Pairing of 54 active electrons in shells of a spherical metal cluster: quasi-spin bounds

Above 14 frozen levels, the model keeps six levels (2g, 3d, 4s, 1k, 2h, 3f) at ε = 0, 1.5, 2.1, 2.7, 3.1, 5.1 (in model units), with room for 9, 5, 1, 17, 11, 7 time-reversed pairs. Of the 54 electrons, one in 2g and one in 3d stay unpaired (seniority 2), and their fixed energy 1.5 is left out. With p_j pairs in level j, and S₊ = Σ S_j₊ creating a pair in any state,
H = 3 p₂ + 4.2 p₃ + 5.4 p₄ + 6.2 p₅ + 10.2 p₆ − G S₊S₋, G = 0.05.
Bound the lowest energy E in this sector.

Bounds are rounded outwards (lower ones down, upper ones up), and the terms that go into them to the safe side. Gaps come from the printed numbers, unless stated otherwise.

Blocking leaves Ω = 8, 4, 1, 17, 11, 7 places for 26 pairs. The levels are quasi-spins 4, 2, 1/2, 17/2, 11/2, 7/2, with S_j₊S_j₋ = p_j(Ω_j − p_j + 1). The Fermi sea p = (8, 4, 1, 13, 0, 0) gives E ≤ 86.4 − 0.05·(8·1 + 4·1 + 1·1 + 13·5) = 82.5. The total quasi-spin is ≤ 24, so its Casimir gives S₊S₋ ≤ 26·23 = 598 and E ≥ 86.4 − 0.05·598 = 56.5. The state φ that attains 598 fills each level to 13/24, and has energy (13/24)·247.6 − 29.9 ≤ 104.22.

Schur complement. The state φ draws 26 of 48 places without replacement, so its energy variance is (26·22/47)·[1700.48/48 − (247.6/48)²] ≤ 107.321. Orthogonal to φ the quasi-spin is ≤ 23, so S₊S₋ ≤ 25·22 and H ≥ 86.4 − 0.05·550 = 58.9. With φ's energy rounded down, the lower root of (104.216 − E)(58.9 − E) = 107.321 gives E ≥ 56.64.

Two-level pieces. Write H as a sum of five pieces, each with one step of the spectrum and a share of G, so that E is at least the sum of their minima. With q pairs above level k, a piece is tridiagonal in q, for two quasi-spins that Perron–Frobenius makes maximal.
k | piece | quasi-spins | q | lowest ≥
1 | 3 q − 0.0025 S₊S₋ | 4, 20 | 18 to 26 | 52.937
2 | 1.2 q − 0.0115 S₊S₋ | 6, 18 | 14 to 26 | 12.454
3 | 1.2 q − 0.0135 S₊S₋ | 13/2, 35/2 | 13 to 26 | 10.651
4 | 0.8 q − 0.015 S₊S₋ | 15, 9 | 0 to 18 | −3.714
5 | 4 q − 0.0075 S₊S₋ | 41/2, 7/2 | 0 to 7 | −3.163
Piece 5 has diagonal (−3.12, 0.76, 4.67, 8.61, 12.58, 16.58, 20.61, 24.67) and off-diagonal −0.0075·(√2912, √5100, √6480, √6992, √6600, √5292, √3080). Shifted by 3.163, its pivots are 0.0430, 0.114, 5.31, 11.7, 15.7, 19.7, 23.8, 28 > 0.
Summing all five, E ≥ 69.16.

Cauchy–Schwarz. Here the hole ordering S₊S₋ = S₋S₊ + 4 does better. With weights w = 0.07, 0.07, 0.03, 0.41, 0.29, 0.13 of sum 1, S₋S₊ ≤ Σ S_j₋S_j₊/w_j, so H ≥ Σ f_j(p_j) − 0.2 with convex f_j:
f₁ = −(0.05/0.07)(p + 1)(8 − p), increments −4.29, −2.86, −1.43, 0, 1.43, 2.86, 4.29, 5.71
f₂ = 3 p − (0.05/0.07)(p + 1)(4 − p), increments 1.57, 3.00, 4.43, 5.86
f₃ = 4.2 p − (0.05/0.03)(p + 1)(1 − p), increments 5.87
f₄ = 5.4 p − (0.05/0.41)(p + 1)(17 − p), increments 3.57, 3.81, 4.06, 4.30, …, 7.47
f₅ = 6.2 p − (0.05/0.29)(p + 1)(11 − p), increments 4.65, 4.99, 5.34, 5.68, …, 8.10
f₆ = 10.2 p − (0.05/0.13)(p + 1)(7 − p), increments 8.28, 9.05, 9.82, 10.58, 11.35, 12.12, 12.89
The 26 smallest increments end at 5.86 (next: 5.87) and give p = (8, 4, 0, 10, 4, 0), so E ≥ 0 + 12 − 1.667 + 44.609 + 18.765 − 2.693 − 0.2 ≥ 70.81.

Barta. No off-diagonal element of H is positive, so E is at least the least local energy Hψ/ψ of any ψ > 0. With the amplitude Π x_j^p_j on each placement of the 26 pairs, Hψ/ψ = Σ 2ε_j p_j − G[26 + (Σ p_j/x_j)(Σ (Ω_j − p_j) x_j)]. For x = 1, 0.849, 0.599, 0.354, 0.227, 0.098, the five lowest of the 7,761 fillings p and the highest are
(0, 0, 0, 8, 11, 7): 182.8 − 0.05·(26 + 142.486·15.181) ≥ 73.34
(8, 4, 1, 13, 0, 0): 86.4 − 0.05·(26 + 51.105·4.599) ≥ 73.34
(8, 0, 0, 7, 11, 0): 106 − 0.05·(26 + 76.233·8.221) ≥ 73.36
(8, 4, 1, 2, 11, 0): 95.2 − 0.05·(26 + 68.489·5.996) ≥ 73.36
(8, 4, 0, 3, 11, 0): 96.4 − 0.05·(26 + 69.645·6.241) ≥ 73.36
(0, 4, 1, 17, 0, 4): 148.8 − 0.05·(26 + 95.22·10.791) ≥ 96.12
So E ≥ 73.34.

The projected BCS state (S₁₊ + 0.51 S₂₊ + 0.33 S₃₊ + 0.18 S₄₊ + 0.12 S₅₊ + 0.031 S₆₊)²⁶|blocked⟩/26! has a squared norm of about 6.12×10⁻¹⁷, the t²⁶ coefficient of (1 + t)⁸ (1 + 0.2601 t)⁴ (1 + 0.1089 t) (1 + 0.0324 t)¹⁷ (1 + 0.0144 t)¹¹ (1 + 0.000961 t)⁷. It has ⟨p⟩ ≈ 7.81, 3.66, 0.817, 9.55, 3.92, 0.240 and, from unrounded values, Σ 2ε_j⟨p_j⟩ ≤ 92.7379 and ⟨S₊S₋⟩ ≥ 341.6346, so E ≤ 92.7379 − 0.05·341.6346 ≤ 75.657. Barta's least and greatest local energies Hψ/ψ for a converged ψ > 0 (7,761 components, 0.3 s) give 75.638 ≤ E ≤ 75.639, with ⟨p⟩ ≈ 7.81, 3.67, 0.821, 9.69, 3.77, 0.239. That upper bound is a gain of 6.861 on the sea, of which this projected state misses 0.26%.

The column G = 0.05 gives the gap from each lower bound above to 75.639, as a share of that gain. The other two use their own gains, and retuned, unrounded bounds.
method | G = 0.0125 | G = 0.05 | G = 0.2 | time
Casimir | 2200% | 279% | 55% | <1 ms
Schur | 2758% | 277% | 45% | <1 ms
two-level pieces | 495% | 94% | 11% | 0.1 s
Cauchy–Schwarz | 410% | 70% | 29% | 0.2 s
Barta | 191% | 34% | 4.5% | 70 ms